Bound states of a waveguide link with two leads

· · · A → ·
· · B C · ·
· D E F G H
← I · J · ·
· · · K L ·

The lettered columns are 1, 1, 2, 1 and 2 wide, and the rows, from the top, 2, 2, 1, 3 and 2 high. Each arrow continues its row or column to infinity. With hard walls, bound the eigenvalues λₙ of −∇² below the continuum.

Bounds are rounded outwards (lower ones down, upper ones up).

The leads are 2 and 3 wide, so the continuum's edge is π²/9 = 1.096623. Cutting off the leads and separating these pieces, with Neumann conditions on all sides that aren't entirely wall, can only lower any level that lies below the edge:

piece | size | hard on | levels/π²
A | 2×2 | left, top | too high: (1/4)² + (1/4)² = 1/8
BC | 3×2 | left, right | too high: (1/3)² + 0 = 1/9
DEF | 4×1 | left | (1/8)² + 0 = 1/64; too high: (3/8)² + 0 = 9/64
GH | 3×1 | right, bottom, top | too high: (1/6)² + 1 = 37/36
I | 1×3 | right, bottom | too high: (1/2)² + (1/6)² = 5/18
J | 2×3 | left, right | too high: (1/2)² + 0 = 1/4
KL | 3×2 | left, right, bottom | too high: (1/3)² + (1/4)² = 25/144

With one value below 1/9, at most one level lies there. Hard walls around BCEF give 2/9, too high to show binding.

Hersch's method gives each shared border its own number p, and adds p∫ψ² over that border to the energy on one side and −p∫ψ² on the other, which changes nothing in total. Each rectangle then separates into intervals with these Robin coefficients at their ends (∞ at walls, 0 at leads), and the lettered part's energy is at least the lowest rectangle's level. The table gives each interval's two coefficients and its ground state, with rounded constants and coordinates measured within the rectangle, and adds up the exact levels, each rounded down.

cell | x ends: ground state | y ends: ground state | level ≥
A | (∞, 0): sin(πx/4) | (0.1, ∞): sin(0.844(2−y)) | 0.616 + 0.712 = 1.328
B | (∞, −0.9): sin(0.542x) | (0.5, ∞): sin(1.01(2−y)) | 0.294 + 1.028 = 1.322
C | (0.9, ∞): sin(1.12(2−x)) | (0.2, −0.1): cos(0.168y − 0.87) | 1.261 + 0.028 = 1.289
D | (∞, −1.8): sinh(1.68x) | (1, ∞): sin(2.03(1−y)) | −2.819 + 4.115 = 1.296
E | (1.8, −0.6): sin(0.293x + 0.16) | (∞, −0.5): sin(1.17y) | 0.085 + 1.358 = 1.443
F | (0.6, 2.9): sin(0.921(2−x) + 0.31) | (1, −0.2): cos(0.686y − 0.97) | 0.847 + 0.470 = 1.317
G | (−2.9, 2.9): exp(−2.9x) | (∞, ∞): sin(πy) | −8.410 + 9.869 = 1.459
H | (−2.9, ∞): sinh(2.90(2−x)) | (∞, ∞): sin(πy) | −8.410 + 9.869 = 1.459
I | (0, ∞): cos(πx/2) | (∞, −1): sinh(0.995y) | 2.467 − 0.990 = 1.477
J | (∞, ∞): sin(πx/2) | (0.5, −1): cosh(1.00y + 0.55) | 2.467 − 1.004 = 1.463
K | (∞, 1.3): sin(1.20x) | (∞, −0.5): y | 1.436
L | (−1.3, ∞): sinh(0.978(1−x)) | (∞, ∞): sin(πy/2) | −0.956 + 2.467 = 1.511

The lowest is 1.289, which clears the edge.

Cut each lead off. A hard wall at the cut raises the levels. A Robin wall with the coefficient κ = √(t − ε), where t is that lead's threshold, can only lower any level that lies below the energy ε. With ε at the edge, finite elements (Lehmann–Goerisch from below, Ritz from above) bracket the count:

lead kept, in widths | Robin levels ≥ | hard levels ≤ | count | time
0 | 1.639 | 1.670 | 0 | 0.3 s
1/2 | 1.480 | 1.645 | 0 | 0.4 s
3/2 | 1.177 | 1.419 | 0 | 0.2 s

So no level lies below the edge.